Lowest energy at 5/2 flux quanta per cell in a hexagonal lattice with plane group p6mm

A spinless charge in the infinite plane has H = (−i∇ − A)² + V, with

V = −0.05 C₁ − 0.05 C₂
C₁ = cos x + cos y + cos(x − y)
C₂ = cos(2x − y) + cos(x − 2y) + cos(x + y)

The coordinates are the phases bᵢ·r of the cell's reciprocal basis, so ∇² = ∂x² + ∂x∂y + ∂y², with energies in units of ħ²b₁²/2m. Reciprocal vectors G = (h, j) have integer entries, and |G|² = h² + hj + j². Lengths are in units of 1/b₁. The field B = curl A is uniform, and B times the cell's area is 2π × 5/2. Bound the bottom E₀ of the spectrum.

Bounds are rounded outwards (lower ones down, upper ones up) unless marked ≈, and the factors exp(−X/2) and √(1 − exp(−X)) below are rounded up. Percentages come from the printed numbers.

The cell's area is 4π²/√0.75, so B ≈ 0.3445806, and without V the Landau levels are (2n + 1)B. Term by term, V ≥ v = −(0.05×3 + 0.05×3) = −0.3. Hence E₀ ≥ B + v ≥ 0.0445. By the diamagnetic inequality, E₀ is also at least its value with no field, which plane waves put above −0.0056. To mix the two, let K = (−i∇ − A)² ≥ B and write H = 0.8K + (0.2K + V). The bracket is at least the bottom of −0.2∇² + V, which plane waves put above −0.0415. So E₀ ≥ 0.8B − 0.0415 ≥ 0.2341, better than either.

Let P project on the lowest Landau level. It turns a wave exp(iG·r) into exp(−X/2) times a unitary, with X = |G|²/2B. These are the waves of V and V²:

wave | G² | sum of coefficients' sizes ≤ | X | exp(−X/2) ≤
C₁ | 1 | 3 | 1.4510 | 0.485
C₂ | 3 | 3 | 4.3531 | 0.114
C₃ = cos 2x + cos 2y + cos(2x − 2y) | 4 | 3 | 5.804 | 0.055
C₄ = cos(3x − 2y) + cos(3x − y) + cos(2x − 3y) + cos(2x + y) + cos(x − 3y) + cos(x + 2y) | 7 | 6 | 10.2 | 0.007
C₅ = cos 3x + cos 3y + cos(3x − 3y) | 9 | 3 | 13.1 | 0.002
C₆ = cos(4x − 2y) + cos(2x − 4y) + cos(2x + 2y) | 12 | 3 | 17.4 | 0.001

So ‖PVP‖ ≤ 0.15×0.485 + 0.15×0.114 = 0.08985. Each wave leaks out of the level with amplitude √(1 − exp(−X)), so the squared coupling to higher levels is at most (0.15×0.876 + 0.15×0.994)² ≤ 0.0787. It's also at most ‖PV²P‖, and
V² = 0.0075 + 0.0075 C₁ + 0.005 C₂ + 0.00625 C₃ + 0.0025 C₄ + 0.0025 C₅ + 0.00125 C₆
makes that at most 0.0075 + 0.0225×0.485 + 0.015×0.114 + 0.01875×0.055 + 0.015×0.007 + 0.0075×0.002 + 0.00375×0.001 ≤ 0.0213. The two blocks of H are at least B − 0.08985 ≥ 0.25473 and 3B + v ≥ 0.73374. The 2×2 matrix with that diagonal and squared coupling 0.0213 gives E₀ ≥ 0.2137, which is no improvement. From above, the level's Gaussian state damps each wave by exp(−X). Centred at (0, 0)π, where C₁ ≈ 3.0000 and C₂ ≈ 3.0000, it gives E₀ ≤ 0.3076.

The unitaries for (1, 0) and (0, 1) commute up to exp(±2πi × 2/5), so they reduce to 5×5 clock and shift matrices, times phases exp(iθ₁) and exp(iθ₂). Now let P keep N levels. At each θ, Ritz's method gives an upper bound. Any E < (2N + 1)B + v is a lower one if no eigenvalue falls below it on subtracting [PV²P − (PVP)²]/[(2N + 1)B + v − E] (Schur). The best state's energy is stationary in θ, so a grid of half-spacing δ misses it by at most ½Σ|V(G)|(|h| + |j|)²δ² ≈ 0.700δ², an allowance that the lower bounds include.

N | (2N + 1)B + v | E₀ ≥ | E₀ ≤ | width/(B − E₀) | allowance for θ | time
1 | 0.73 | 0.2815 | 0.3060 | 51% | 9.5×10⁻⁵ | 1.3 s
2 | 1.42 | 0.2931 | 0.3003 | 15% | 9.5×10⁻⁵ | 1.3 s
4 | 2.80 | 0.2965 | 0.2981 | 3.4% | 9.5×10⁻⁵ | 1.5 s
8 | 5.56 | 0.29680 | 0.29697 | 0.36% | 9.5×10⁻⁵ | 3.1 s
20 | 13.83 | 0.296810 | 0.296906 | 0.20% | 9.5×10⁻⁵ | 15 s

So 0.296810 ≤ E₀ ≤ 0.296906, and the lattice lowers the energy by between 0.047674 and 0.047771. The table's percentages take B − E₀ as 0.047674. The lowest level's upper bound alone finds 81% of the proved 0.047674. At other fields:

flux quanta | B | E₀ | B − E₀
0 | 0 | [−0.0056, −0.0055] | [0.0055, 0.0056]
2 | 0.27566 | [0.2370, 0.2372] | [0.0384, 0.0387]
5/2 | 0.3445806 | [0.296810, 0.296906] | [0.047674, 0.047771]
6 | 0.82699 | [0.7140, 0.7142] | [0.1127, 0.1130]